Ising trigonal bipyramid of five spins with a uniform cavity mode

With Pauli matrices X, Y, Z, and no cut-off on the quanta, whose energy is the unit,
H = h + a†a + gV(a + a†), g = 0.2,
h = 0.5(X₁ + X₂ + X₃ + X₄ + X₅) + 0.5(Z₁Z₂ + Z₁Z₃ + Z₁Z₄ + Z₁Z₅ + Z₂Z₃ + Z₂Z₄ + Z₂Z₅ + Z₃Z₄ + Z₃Z₅),
V = X₁ + X₂ + X₃ + X₄ + X₅.
Enclose the lowest energy E.

Bounds are rounded outwards (lower ones down, upper ones up). Gaps come from the printed numbers.

h has the lowest level −3.087. With |A|² = A†A, dropping |a + gV|² leaves h − 0.04V² ≥ −3.962, where
V² = 5 + 2(X₁X₂ + X₁X₃ + X₁X₄ + X₁X₅ + X₂X₃ + X₂X₄ + X₂X₅ + X₃X₄ + X₃X₅ + X₄X₅).
The bound ignores the commutators
C = [h, V] = i(Y₁Z₂ + Z₁Y₂ + Y₁Z₃ + Z₁Y₃ + Y₁Z₄ + Z₁Y₄ + Y₁Z₅ + Z₁Y₅ + Y₂Z₃ + Z₂Y₃ + Y₂Z₄ + Z₂Y₄ + Y₂Z₅ + Z₂Y₅ + Y₃Z₄ + Z₃Y₄ + Y₃Z₅ + Z₃Y₅),
D = [V, C] = 4(Y₁Y₂ − Z₁Z₂ + Y₁Y₃ − Z₁Z₃ + Y₁Y₄ − Z₁Z₄ + Y₁Y₅ − Z₁Z₅ + Y₂Y₃ − Z₂Z₃ + Y₂Y₄ − Z₂Z₄ + Y₂Y₅ − Z₂Z₅ + Y₃Y₄ − Z₃Z₄ + Y₃Y₅ − Z₃Z₅),
C†C = 18 + 2(X₁X₂ + X₁X₃ + X₁X₄ + X₁X₅ + X₂X₃ + X₂X₄ + X₂X₅ + X₃X₄ + X₃X₅) + 6(Y₁Y₂ + Z₁Z₂ + Y₁Y₃ + Z₁Z₃ + Y₂Y₃ + Z₂Z₃ + Y₄Y₅ + Z₄Z₅) + 4(Y₁Y₄ + Z₁Z₄ + Y₁Y₅ + Z₁Z₅ + Y₂Y₄ + Z₂Z₄ + Y₂Y₅ + Z₂Z₅ + Y₃Y₄ + Z₃Z₄ + Y₃Y₅ + Z₃Z₅) + 4(Y₁Y₂Z₃Z₄ + Y₁Z₂Y₃Z₄ + Y₁Z₂Z₃Y₄ + Z₁Y₂Y₃Z₄ + Z₁Y₂Z₃Y₄ + Z₁Z₂Y₃Y₄ + Y₁Y₂Z₃Z₅ + Y₁Z₂Y₃Z₅ + Y₁Z₂Z₃Y₅ + Z₁Y₂Y₃Z₅ + Z₁Y₂Z₃Y₅ + Z₁Z₂Y₃Y₅ + Y₁Y₂Z₄Z₅ + Z₁Z₂Y₄Y₅ + Y₁Y₃Z₄Z₅ + Z₁Z₃Y₄Y₅ + Y₂Y₃Z₄Z₅ + Z₂Z₃Y₄Y₅) + 2(Y₁Z₂Y₄Z₅ + Y₁Z₂Z₄Y₅ + Z₁Y₂Y₄Z₅ + Z₁Y₂Z₄Y₅ + Y₁Z₃Y₄Z₅ + Y₁Z₃Z₄Y₅ + Z₁Y₃Y₄Z₅ + Z₁Y₃Z₄Y₅ + Y₂Z₃Y₄Z₅ + Y₂Z₃Z₄Y₅ + Z₂Y₃Y₄Z₅ + Z₂Y₃Z₄Y₅).

Eigenstates have ⟨[H, Va]⟩ = ⟨(C − V)a − gV²⟩ = 0. Adding cg times this and its adjoint turns the square into |a + g(1 − c)V − gcC|², and leaves h − g²[(1 + c²)V² − c(1 − c)D + c²C†C]. Its lowest level, a lower bound on E for any c, is at least −3.947 at c = 0.03, −3.940 at 0.05, −3.934 at 0.1, −3.942 at 0.15 and −3.965 at 0.2 (near the best of eleven values tried, 20 ms in all). For c = 0.1 the operator is
h − 0.0404V² + 0.0036D − 0.0004C†C.

The adiabatic bound works with the coordinate q = (a + a†)/2 instead. The zero-point energy of an oscillator of frequency κ gives a†a ≥ (1 − κ²)q² − (1 − κ)/2, and what is left can be minimized at each q. The lowest level of h + 0.4qV is concave in q, so it lies above its chords, and its slope is at most 2 in size. At q = −1.2, −1, …, 1.2 it is at least −1.536, −1.7, −1.905, −2.154, −2.44, −2.754, −3.087, −3.435, −3.792, −4.156, −4.525, −4.899, −5.276. With κ = 0.25 the worst piece is −3.014 − 1.885q + 0.9375q² − 0.375, at q ≈ 1.005, so E ≥ −4.337. A finer and wider grid gives −4.337 at κ = 0.25, and a coherent state at q = 0.95 gives E ≤ −3.902.

Ritz gives −3.605 with 1 quantum, −3.805 with 2, −3.9045 with 4 and −3.9121663 with 8. From below, E ≥ x if every 32×32 pivot Fₙ = h + n − x − (n + 1)g²VFₙ₊₁⁻¹V is positive, where a completed square shows Fₙ ≥ n/2 for large n. With that and Ritz at 18 quanta, E is in [−3.9121704, −3.9121703] (50 ms). Relative to the shift from h's level (≈ 0.825) the gaps are 6.0% (square), 2.6% (commutator) and 51% (adiabatic).

uncertified means | h | V² | D | C†C
lowest level at c = 0 | −3.06 | 22.58 | 14.42 | 33.34
at c = 0.1 | −3.05 | 22.83 | 13.61 | 33.75
Ritz state, with ⟨a†a⟩ ≈ 0.87 | −3.03 | 23.01 | 12.97 | 34.59

As g varies, with the lower bounds on the left:
g | square | commutator (c) | adiabatic (κ) | E | coherent state
0.05 | −3.140 | −3.137 (0.1) | −3.317 (0.8) | [−3.135, −3.134] | −3.132
0.1 | −3.299 | −3.290 (0.1) | −3.587 (0.55) | [−3.282, −3.281] | −3.275
0.15 | −3.571 | −3.553 (0.1) | −3.919 (0.4) | [−3.537, −3.536] | −3.528
0.2 | −3.962 | −3.934 (0.1) | −4.337 (0.25) | [−3.913, −3.912] | −3.902
0.3 | −5.117 | −5.081 (0.1) | −5.514 (0.1) | [−5.051, −5.050] | −5.042
0.4 | −6.786 | −6.744 (0.05) | −7.198 (0.05) | [−6.718, −6.717] | −6.711